Lattice gas on a chain with the infinite-range repulsion 81(2/3)ʳ

Each site of an infinite chain holds at most one classical particle, and every pair at distance r costs V(r) = 81(2/3)ʳ. Bound the least energy per site, E₀, over all configurations of density θ = 6/17, 4/11, 3/7, 7/15 or 7/11.

Bounds, including those on the terms of a sum, are rounded outwards (lower ones down, upper ones up). Values marked “about” are rounded to the nearest, and percentages come from the printed numbers.

Number the particles along the chain. The distance from one to its k-th successor is an integer with mean k/θ. If a potential U is convex, Jensen's inequality says that it costs least when that distance takes only the two nearest integers. Summing over k gives Hubbard's lower bound. Here V is convex, with second differences 6, 4, 8/3, …, so take U = V.

At θ = 6/17, k = 1 to 6 cost at least (U(2) + 5U(3))/6 = 26, (U(5) + 2U(6))/3 ≥ 8.29629, (U(8) + U(9))/2 ≥ 2.63374, (2U(11) + U(12))/3 ≥ 0.83239, (5U(14) + U(15))/6 ≥ 0.26204 and U(17) ≥ 0.08221 per particle. Each further 6 in k adds 17 to the distances, and all those terms add at least 0.03871. The sum, times θ, gives E₀ ≥ 13.463. Particles at ⌊k/θ⌋ repeat 10100100100100100 and have just these distances, so they are a ground state, and the same series, rounded up, gives E₀ ≤ 13.464. Allowing real distances k/θ would give about 13.269, which is 1.4% below that, and keeping only k = 1 would give 9.176, or 32% below. The bound has a kink in θ wherever k/θ is an integer r, so the chemical potential jumps by Σ r[V(r−1) − 2V(r) + V(r+1)], here over r = 17, 34, …, which is about 0.233.

At θ = 4/11, k = 1 to 4 cost at least (U(2) + 3U(3))/4 = 27, (U(5) + U(6))/2 ≥ 8.8888, (3U(8) + U(9))/4 ≥ 2.8971 and U(11) ≥ 0.9364 per particle. Each further 4 in k adds 11 to the distances, and all those terms add at least 0.4646. The sum, times θ, gives E₀ ≥ 14.613. Particles at ⌊k/θ⌋ repeat 10100100100 and have just these distances, so they are a ground state, and the same series, rounded up, gives E₀ ≤ 14.614. Allowing real distances k/θ would give about 14.370, which is 1.7% below that, and keeping only k = 1 would give 9.818, or 33% below. The jump in chemical potential is a sum over r = 11, 22, …, which is about 1.76.

At θ = 3/7, k = 1 to 3 cost at least (2U(2) + U(3))/3 = 32, (U(4) + 2U(5))/3 ≥ 12.444 and U(7) ≥ 4.740 per particle. Each further 3 in k adds 7 to the distances, and all those terms add at least 3.057. The sum, times θ, gives E₀ ≥ 22.389. Particles at ⌊k/θ⌋ repeat 1010100 and have just these distances, so they are a ground state, and the same series, rounded up, gives E₀ ≤ 22.390. Allowing real distances k/θ would give about 22.032, which is 1.6% below that, and keeping only k = 1 would give 13.714, or 39% below. The jump in chemical potential is a sum over r = 7, 14, …, which is about 6.24.

At θ = 7/15, k = 1 to 7 cost at least (6U(2) + U(3))/7 ≥ 34.2857, (5U(4) + 2U(5))/7 ≥ 14.4761, (4U(6) + 3U(7))/7 ≥ 6.0952, (3U(8) + 4U(9))/7 ≥ 2.5584, (2U(10) + 5U(11))/7 ≥ 1.0702, (U(12) + 6U(13))/7 ≥ 0.4459 and U(15) ≥ 0.1849 per particle. Each further 7 in k adds 15 to the distances, and all those terms add at least 0.1353. The sum, times θ, gives E₀ ≥ 27.650. Particles at ⌊k/θ⌋ repeat 101010101010100 and have just these distances, so they are a ground state, and the same series, rounded up, gives E₀ ≤ 27.651. Allowing real distances k/θ would give about 27.309, which is 1.2% below that, and keeping only k = 1 would give 15.999, or 42% below. The jump in chemical potential is a sum over r = 15, 30, …, which is about 0.465.

At θ = 7/11, k = 1 to 7 cost at least (3U(1) + 4U(2))/7 ≥ 43.71428, (6U(3) + U(4))/7 ≥ 22.85714, (2U(4) + 5U(5))/7 ≥ 12.19047, (5U(6) + 2U(7))/7 ≥ 6.43386, (U(7) + 6U(8))/7 ≥ 3.38624, (4U(9) + 3U(10))/7 ≥ 1.80599 and U(11) ≥ 0.93644 per particle. Each further 7 in k adds 11 to the distances, and all those terms add at least 1.06815. The sum, times θ, gives E₀ ≥ 58.795. Particles at ⌊k/θ⌋ repeat 11011011010 and have just these distances, so they are a ground state, and the same series, rounded up, gives E₀ ≤ 58.796. Allowing real distances k/θ would give about 57.845, which is 1.6% below that, and keeping only k = 1 would give 27.818, or 53% below. The jump in chemical potential is a sum over r = 11, 22, …, which is about 1.76.